Solvable potentials from below for a well with exponential walls

(a) A particle on the line has H = −d²/dx² + V with V = 2e^(−4x) + (1/2)e^(2x) (ħ²/2m = 1). E₀ < E₁ < … are its levels. Bound the first levels from below, each by its own solvable potential, and enclose the spacing E₁ − E₀.
(b) As in (a), with V = 2e^(−4x) + e^(2x).

Bounds are rounded outwards (lower ones down, upper ones up). Percentages and bounds on E₁ − E₀ come from the rounded numbers as printed.

(a) Put y = e^(−x) > 0, so that y′ = −y and V = 2y⁴ + 1/(2y²).

By the min–max principle, V ≥ V₀ + C everywhere puts each level at least C above the matching level of V₀. The best V₀ can differ for each n.

Level n = 0. The Morse potential V₀ = 225y²/16 − 165y/8 has levels eₙ = −(9/4 − n)² for n < 9/4, and a continuum from 0. Since
  y²(V − V₀ − 71/8) = 2y⁶ − 225y⁴/16 + 165y³/8 − 71y²/8 + 1/2 = (y − 1/2)²[y(y − 5/4)²(2y + 7) + (29/16)(y − 27/29)² + 967/5568] + (1/12)(y − 7/8)² ≥ 0
min–max gives E₀ ≥ −81/16 + 71/8 = 61/16.

Level n = 1. The Morse potential V₀ = 169y²/9 − 91y/3 has levels eₙ = −(3 − n)² for n < 3, and a continuum from 0. Since
  y²(V − V₀ − 49/4) = 2y⁶ − 169y⁴/9 + 91y³/3 − 49y²/4 + 1/2 = (y − 2/5)²[y(y − 3/2)²(2y + 38/5) + (53/160)(y − 118/53)² + 393/265] + 1087y⁴/7200 + 29y³/375 ≥ 0
min–max gives E₁ ≥ −4 + 49/4 = 33/4.

Level n = 2. The Morse potential V₀ = 25y² − 45y has levels eₙ = −(4 − n)² for n < 4, and a continuum from 0. Since
  y²(V − V₀ − 299/18) = 2y⁶ − 25y⁴ + 45y³ − 299y²/18 + 1/2 = (y − 1/3)²[y(y − 2)²(2y + 28/3) + 5(y − 47/54)² + 493/2916] + (11/9)(y − 2/9)² ≥ 0
min–max gives E₂ ≥ −4 + 299/18 = 227/18.

Upper bounds. The eigenvalues of H on any two-dimensional subspace, its Ritz values, lie above E₀ and E₁ in turn. Take φ = y^(7/2) e^(−6y) and the orthogonal χ = (y − 7/12)φ. Matrix elements are taken as (g, Hh) = ∫(g′h′ + Vgh). Averaging over the normalized φ², ⟨yⁿ⁺¹⟩/⟨yⁿ⟩ = (n + 7)/12, so ⟨1/y²⟩ = 24/5, ⟨1/y⟩ = 2, ⟨y⟩ = 7/12, ⟨y²⟩ = 7/18, ⟨y³⟩ = 7/24, ⟨y⁴⟩ = 35/144, ⟨y⁵⟩ = 385/1728 and ⟨y⁶⟩ = 385/1728. Then
  (φ, Hφ) = ⟨2y⁴ + 36y² − 42y + 49/4 + 1/(2y²)⟩ = 35/72 + 14 − 49/2 + 49/4 + 12/5 = 1669/360
  (φ, Hχ) = ⟨2y⁵ − 7y⁴/6 + 36y³ − 69y² + 161y/4 − 343/48 + 1/(2y) − 7/(24y²)⟩ = 385/864 − 245/864 + 21/2 − 161/6 + 1127/48 − 343/48 + 1 − 7/5 = −257/1080
  (χ, Hχ) = ⟨2y⁶ − 7y⁵/3 + 2641y⁴/72 − 96y³ + 177y²/2 − 98y/3 + 2689/576 − 7/(12y) + 49/(288y²)⟩ = 385/864 − 2695/5184 + 92435/10368 − 28 + 413/12 − 343/18 + 2689/576 − 7/6 + 49/60 = 2999/5760
  ‖χ‖² = ⟨y² − 7y/6 + 49/144⟩ = 7/18 − 49/72 + 49/144 = 7/144
The Ritz values solve (E − 1669/360)(E − 2999/280) = 66049/56700, so E₀ ≤ 19337/2520 − √((3827/1260)² + 66049/56700) < 4.46 and E₁ ≤ 19337/2520 + √((3827/1260)² + 66049/56700) < 10.90.

So 3.81 ≤ E₀ ≤ 4.46 and 8.25 ≤ E₁ ≤ 10.90, which gives 3.79 ≤ E₁ − E₀ ≤ 7.09. Numerically (not certified) the levels are 4.341, 10.513 and 17.835, so the lower bounds 3.81, 8.25 and 12.61 miss by 8.6%, 37% and 85% of the first spacing.

(b) Put y = e^(−x) > 0, so that y′ = −y and V = 2y⁴ + 1/y².

Level n = 0. The Morse potential V₀ = 625y²/36 − 1025y/36 has levels eₙ = −(35/12 − n)² for n < 35/12, and a continuum from 0. Since
  y²(V − V₀ − 665/48) = 2y⁶ − 625y⁴/36 + 1025y³/36 − 665y²/48 + 1 = (y − 3/5)²[y(y − 4/3)²(2y + 116/15) + (1679/900)(y − 6/5)² + 1297y/13500 + 67/2500] + (1453/10000)(y − 2/5)² ≥ 0
min–max gives E₀ ≥ −1225/144 + 665/48 = 385/72.

Level n = 1. The Morse potential V₀ = 361y²/16 − 323y/8 has levels eₙ = −(15/4 − n)² for n < 15/4, and a continuum from 0. Since
  y²(V − V₀ − 2345/128) = 2y⁶ − 361y⁴/16 + 323y³/8 − 2345y²/128 + 1 = (y − 1/2)²[(y − 13/8)²(2y² + 17y/2 + 9/32) + (y − 87/64)² + 13/4096] + (405/128)(y − 1/3)² ≥ 0
min–max gives E₁ ≥ −121/16 + 2345/128 = 1377/128.

Level n = 2. The Morse potential V₀ = 36y² − 72y has levels eₙ = −(11/2 − n)² for n < 11/2, and a continuum from 0. Since
  y²(V − V₀ − 173/6) = 2y⁶ − 36y⁴ + 72y³ − 173y²/6 + 1 = (y − 1/3)²[y(y − 9/4)²(2y + 31/3) + (25/24)(y − 2)² + 65y/432 + 557/5022] + (1681/558)(y − 154/369)² ≥ 0
min–max gives E₂ ≥ −49/4 + 173/6 = 199/12.

Upper bounds. Take φ = y⁴ e^(−6y) and the orthogonal χ = (y − 2/3)φ. Averaging over the normalized φ², ⟨yⁿ⁺¹⟩/⟨yⁿ⟩ = (n + 8)/12, so ⟨1/y²⟩ = 24/7, ⟨1/y⟩ = 12/7, ⟨y⟩ = 2/3, ⟨y²⟩ = 1/2, ⟨y³⟩ = 5/12, ⟨y⁴⟩ = 55/144, ⟨y⁵⟩ = 55/144 and ⟨y⁶⟩ = 715/1728. Then
  (φ, Hφ) = ⟨2y⁴ + 36y² − 48y + 16 + 1/y²⟩ = 55/72 + 18 − 32 + 16 + 24/7 = 3121/504
  (φ, Hχ) = ⟨2y⁵ − 4y⁴/3 + 36y³ − 78y² + 52y − 32/3 + 1/y − 2/(3y²)⟩ = 55/72 − 55/108 + 15 − 39 + 104/3 − 32/3 + 12/7 − 16/7 = −479/1512
  (χ, Hχ) = ⟨2y⁶ − 8y⁵/3 + 332y⁴/9 − 108y³ + 113y² − 48y + 73/9 − 4/(3y) + 4/(9y²)⟩ = 715/864 − 55/54 + 4565/324 − 45 + 113/2 − 32 + 73/9 − 16/7 + 32/21 = 13567/18144
  ‖χ‖² = ⟨y² − 4y/3 + 4/9⟩ = 1/2 − 8/9 + 4/9 = 1/18
The Ritz values solve (E − 3121/504)(E − 13567/1008) = 229441/127008, so E₀ ≤ 2201/224 − √((7325/2016)² + 229441/127008) < 5.96 and E₁ ≤ 2201/224 + √((7325/2016)² + 229441/127008) < 13.70.

So 5.34 ≤ E₀ ≤ 5.96 and 10.75 ≤ E₁ ≤ 13.70, which gives 4.79 ≤ E₁ − E₀ ≤ 8.36. Numerically (not certified) the levels are 5.867, 13.338 and 22.017, so the lower bounds 5.34, 10.75 and 16.58 miss by 7.1%, 35% and 73% of the first spacing.